The mixture A₅B₄C₄ in a one-dimensional trap, with contact forces

Five bosons A of mass 1, four bosons B of mass 4 and four bosons C of mass 2 move in ℝ, each with p²/2m + ½mx² (ħ = ω = 1). A pair at distance r has V = 0.2δ(r) for AA, V = −0.1δ(r) for AB, V = 0.2δ(r) for AC, V = 0.1δ(r) for BB, V = 0.4δ(r) for BC and V = 0 for CC. E is the ground-state energy.

Bounds, including those on the pairs' levels, are rounded outwards (lower ones down, upper ones up). The gap and percentages come from the printed numbers.

The total mass is 5 + 16 + 8 = 29. Post's identity makes H − 1/2 a sum of pair terms ½wp² + ½kr² + V, with k = mm′/29 and w = (m + m′)²/(29mm′). For gδ(r) the lowest level is η√(wk), where 2Γ(¾ − η/2)/Γ(¼ − η/2) = −γ and γ = g/(w³k)^¼.
pair | number | k | w | √(wk) | γ | η | level ≥
AA | 10 | 1/29 | 4/29 | 0.06897 | 2.0506 | 1.0907 | 0.0752
AB | 20 | 4/29 | 25/116 | 0.1724 | −0.5188 | 0.1399 | 0.0241
AC | 20 | 2/29 | 9/58 | 0.10345 | 1.5786 | 1.01819 | 0.1053
BB | 6 | 16/29 | 4/29 | 0.2759 | 0.5127 | 0.7383 | 0.2036
BC | 16 | 8/29 | 9/58 | 0.2069 | 2.232 | 1.1136 | 0.2304
CC | 6 | 4/29 | 4/29 | 0.1379 | 0 | 0.5000 | 0.0689
So E ≥ 0.5 + 10 × 0.0752 + 20 × 0.0241 + 20 × 0.1053 + 6 × 0.2036 + 16 × 0.2304 + 6 × 0.0689 = 9.1614.

The internal kinetic energy of A₅, B₄ and C₄ can be reshared, since any normalized mix of pᵢ − P/N, pⱼ − P′/N′ and two species' relative momentum is conjugate to r, with P and P′ their total momenta. A share s from N bosons of total mass M gives like pairs w = 4s/M, and n unlike pairs √w = Σ√(s(N − 1)²/Mn) + √((M + M′)²/29MM′n). A gives 0.17 (was 5/29) to AA, 0.61 (was 16/29) to AB and 0.22 (was 8/29) to AC; B gives 0.28 (was 5/29) to AB, 0.35 (was 16/29) to BB and 0.37 (was 8/29) to BC; C gives 0.17 (was 5/29) to AC, 0.65 (was 16/29) to BC and 0.18 (was 8/29) to CC (60 ms to optimize).
pair | w, rounded down | √(wk) | γ | η | level ≥
AA | 0.17 × 4/5 ≥ 0.13600 | 0.06848 | 2.0724 | 1.0936 | 0.0748
AB | [√(0.61 × 4/25) + √(0.28 × 9/320) + √(441/46400)]² ≥ 0.24864 | 0.1852 | −0.4660 | 0.1834 | 0.0339
AC | [√(0.22 × 4/25) + √(0.17 × 9/160) + √(169/23200)]² ≥ 0.13745 | 0.09736 | 1.729 | 1.0436 | 0.1016
BB | 0.35 × 1/4 ≥ 0.087500 | 0.2197 | 0.7212 | 0.8113 | 0.1782
BC | [√(0.37 × 9/256) + √(0.65 × 9/128) + √(9/928)]² ≥ 0.18174 | 0.2239 | 1.9829 | 1.0815 | 0.2421
CC | 0.18 × 1/2 ≥ 0.090000 | 0.1114 | 0 | 0.5000 | 0.0557
Now E ≥ 0.5 + 10 × 0.0748 + 20 × 0.0339 + 20 × 0.1016 + 6 × 0.1782 + 16 × 0.2421 + 6 × 0.0557 = 9.2350.

From above take exp(−½Σar²), with a = 0.0047 for AA, 0.18 for AB, 0.02 for AC, 0.47 for BB, 0.082 for BC and 0.18 for CC. A pair has ⟨r²⟩ = (1/2)R and ⟨δ⟩ = 1/√(πR), where R is its resistance in a network of conductances a. Modes within A have stiffness 5 × 0.0047 + 4 × 0.18 + 4 × 0.02 = 0.8235, within B have stiffness 5 × 0.18 + 4 × 0.47 + 4 × 0.082 = 3.108 and within C have stiffness 5 × 0.02 + 4 × 0.082 + 4 × 0.18 = 1.148. Energies are rounded up.
pair | R | (1/4)a(1/m + 1/m′) | (1/4)kR | ⟨V⟩ | all such pairs
AA | 2/0.8235 ≈ 2.429 | 0.0024 | 0.0210 | 0.0725 | 0.9590
AB | (4/5)/0.8235 + (3/4)/3.108 + 1/3.907 ≈ 1.469 | 0.0563 | 0.0507 | −0.0465 | 1.2100
AC | (4/5)/0.8235 + (3/4)/1.148 + 1/1.362 ≈ 2.359 | 0.0075 | 0.0407 | 0.0735 | 2.4340
BB | 2/3.108 ≈ 0.6435 | 0.0588 | 0.0888 | 0.0704 | 1.3080
BC | (3/4)/3.108 + (3/4)/1.148 + 1/1.672 ≈ 1.4927 | 0.0154 | 0.1030 | 0.1848 | 4.8512
CC | 2/1.148 ≈ 1.742 | 0.0450 | 0.0601 | 0 | 0.6306
With the centre of mass, E ≤ 11.8928.

So 9.2350 ≤ E ≤ 11.8928. The gap 2.6578 is 41% of the trial state's Σ|⟨V⟩| = 6.50, and resharing closed 3% of Post's. Gaussians of the unrounded widths overshoot the reshared levels by totals of 0.3270 for AA, 0.2524 for AB, 0.5433 for AC, 0.0900 for BB, 1.2182 for BC and 0.1039 for CC, leaving 0.1230 for the trial state's extra kinetic energy and rounding. Repulsion wins, as E is above the free 6.5.

Changing only AB gives:
V for AB | A's share to AB | Post | reshared | upper
0.1δ(r) | 0.42 | 11.231 | 11.302 | 13.636
−0.05δ(r) | 0.54 | 9.843 | 9.889 | 12.344
−0.2δ(r) | 0.74 | 7.343 | 7.701 | 10.908